Contact wells on a network of wires

(a) A network has the vertices A, B, C, D, wires of lengths AB = 1, BC = 1, BD = 2 and AD = 1, and two infinite leads at C and one infinite lead at D. A continuous ψ on it has the energy ∫ψ′² − Σgᵢψ(i)², with g = (2, 1/2, −3, −3) at the vertices. Enclose the lowest energy E₀.
(b) As in (a), with g = (2, 2, −3, −3).
(c) As in (a), with g = (2, 3, −3, −3).

Bounds are rounded outwards (lower ones down, upper ones up). Gaps and percentages come from the rounded numbers as printed.

(a) At fixed values v on the wells, the least ∫(ψ′² + κ²ψ²) is κv·Mv. A stretch of length L adds coth κL to M's diagonal at both ends and −1/sinh κL between them, and a half-line adds 1. So E₀ ≥ −κ² exactly when κM − diag g ≥ 0, and as no off-diagonal entry is positive it is enough that κ(Mv)ᵢ ≥ gᵢvᵢ for one positive v. Rational e^κ makes M rational.

κ = ln 5 gives (coth, 1/sinh) = (13/12, 5/12) for L = 1 and (313/312, 25/312) for L = 2. With v = (1, 1, 1, 1),
  (4/3) ln 5 ≥ 2, as (Mv)₁ = 13/6 − 5/12 − 5/12 = 4/3
  (88/39) ln 5 ≥ 1/2, as (Mv)₂ = −5/12 + 989/312 − 5/12 − 25/312 = 88/39
  (8/3) ln 5 ≥ −3, as (Mv)₃ = −5/12 + 37/12 = 8/3
  (101/39) ln 5 ≥ −3, as (Mv)₄ = −5/12 − 25/312 + 321/104 = 101/39
so E₀ ≥ −ln²5 > −2.591.

κ = ln(5/2) gives (coth, 1/sinh) = (29/21, 20/21) for L = 1 and (641/609, 200/609) for L = 2. With v = (5, 2, 1, 1),
  (230/21) ln(5/2) ≥ 10, as (Mv)₁ = 290/21 − 40/21 − 20/21 = 230/21
  (46/29) ln(5/2) ≥ 1, as (Mv)₂ = −100/21 + 4646/609 − 20/21 − 200/609 = 46/29
  (31/21) ln(5/2) ≥ −3, as (Mv)₃ = −40/21 + 71/21 = 31/21
  −(403/203) ln(5/2) ≥ −3, as (Mv)₄ = −100/21 − 400/609 + 697/203 = −403/203
so E₀ ≥ −ln²(5/2) > −0.840.

κ = ln(9/4) gives (coth, 1/sinh) = (97/65, 72/65) for L = 1 and (6817/6305, 2592/6305) for L = 2. Then v = (5, 2, 0, 1) has Mv = (58/5, 13758/6305, −144/65, −17573/6305), and κv·Mv = (58 + 27516/6305 − 17573/6305) ln(9/4) < 50 + 2 − 3 = Σgv². So E₀ ≤ −ln²(9/4) < −0.657.

So −0.840 ≤ E₀ ≤ −0.657, a gap of 26% of |E₀|. Numerically (uncertified) E₀ ≈ −0.7171. On the same scale the lower bounds −2.591 and −0.840 miss it by 261% and 17%, and the upper by 8.4%.

(b) κ = ln 5 gives (coth, 1/sinh) = (13/12, 5/12) for L = 1 and (313/312, 25/312) for L = 2. With v = (1, 1, 1, 1),
  (4/3) ln 5 ≥ 2, as (Mv)₁ = 13/6 − 5/12 − 5/12 = 4/3
  (88/39) ln 5 ≥ 2, as (Mv)₂ = −5/12 + 989/312 − 5/12 − 25/312 = 88/39
  (8/3) ln 5 ≥ −3, as (Mv)₃ = −5/12 + 37/12 = 8/3
  (101/39) ln 5 ≥ −3, as (Mv)₄ = −5/12 − 25/312 + 321/104 = 101/39
so E₀ ≥ −ln²5 > −2.591.

κ = ln(11/4) gives (coth, 1/sinh) = (137/105, 88/105) for L = 1 and (14897/14385, 3872/14385) for L = 2. With v = (12, 7, 1, 2),
  (832/35) ln(11/4) ≥ 24, as (Mv)₁ = 1096/35 − 88/15 − 176/105 = 832/35
  (28939/2055) ln(11/4) ≥ 14, as (Mv)₂ = −352/35 + 10487/411 − 88/105 − 7744/14385 = 28939/2055
  −(269/105) ln(11/4) ≥ −3, as (Mv)₃ = −88/15 + 347/105 = −269/105
  −(75674/14385) ln(11/4) ≥ −6, as (Mv)₄ = −352/35 − 3872/2055 + 32034/4795 = −75674/14385
so E₀ ≥ −ln²(11/4) > −1.024.

κ = ln(8/3) gives (coth, 1/sinh) = (73/55, 48/55) for L = 1 and (4177/4015, 1152/4015) for L = 2. Then v = (6, 4, 1, 1) has Mv = (636/55, 612/73, −9/55, −1101/365), and κv·Mv = (3816/55 + 2448/73 − 9/55 − 1101/365) ln(8/3) < 72 + 32 − 3 − 3 = Σgv². So E₀ ≤ −ln²(8/3) < −0.962.

So −1.024 ≤ E₀ ≤ −0.962, a gap of 6.2% of |E₀|. Numerically (uncertified) E₀ ≈ −1.0008. On the same scale the lower bounds −2.591 and −1.024 miss it by 159% and 2.3%, and the upper by 3.9%.

(c) κ = ln 5 gives (coth, 1/sinh) = (13/12, 5/12) for L = 1 and (313/312, 25/312) for L = 2. With v = (1, 1, 1, 1),
  (4/3) ln 5 ≥ 2, as (Mv)₁ = 13/6 − 5/12 − 5/12 = 4/3
  (88/39) ln 5 ≥ 3, as (Mv)₂ = −5/12 + 989/312 − 5/12 − 25/312 = 88/39
  (8/3) ln 5 ≥ −3, as (Mv)₃ = −5/12 + 37/12 = 8/3
  (101/39) ln 5 ≥ −3, as (Mv)₄ = −5/12 − 25/312 + 321/104 = 101/39
so E₀ ≥ −ln²5 > −2.591.

κ = ln(10/3) gives (coth, 1/sinh) = (109/91, 60/91) for L = 1 and (10081/9919, 1800/9919) for L = 2. With v = (7, 6, 1, 1),
  (158/13) ln(10/3) ≥ 14, as (Mv)₁ = 218/13 − 360/91 − 60/91 = 158/13
  (148938/9919) ln(10/3) ≥ 18, as (Mv)₂ = −60/13 + 203058/9919 − 60/91 − 1800/9919 = 148938/9919
  −(69/91) ln(10/3) ≥ −3, as (Mv)₃ = −360/91 + 291/91 = −69/91
  −(24699/9919) ln(10/3) ≥ −3, as (Mv)₄ = −60/13 − 10800/9919 + 31881/9919 = −24699/9919
so E₀ ≥ −ln²(10/3) > −1.450.

κ = ln 3 gives (coth, 1/sinh) = (5/4, 3/4) for L = 1 and (41/40, 9/40) for L = 2. Then v = (1, 1, 0, 0) has Mv = (7/4, 111/40, −3/4, −39/40), and κv·Mv = (7/4 + 111/40) ln 3 < 2 + 3 = Σgv². So E₀ ≤ −ln²3 < −1.206.

So −1.450 ≤ E₀ ≤ −1.206, a gap of 18% of |E₀|. Numerically (uncertified) E₀ ≈ −1.3690. On the same scale the lower bounds −2.591 and −1.450 miss it by 89% and 5.9%, and the upper by 12%.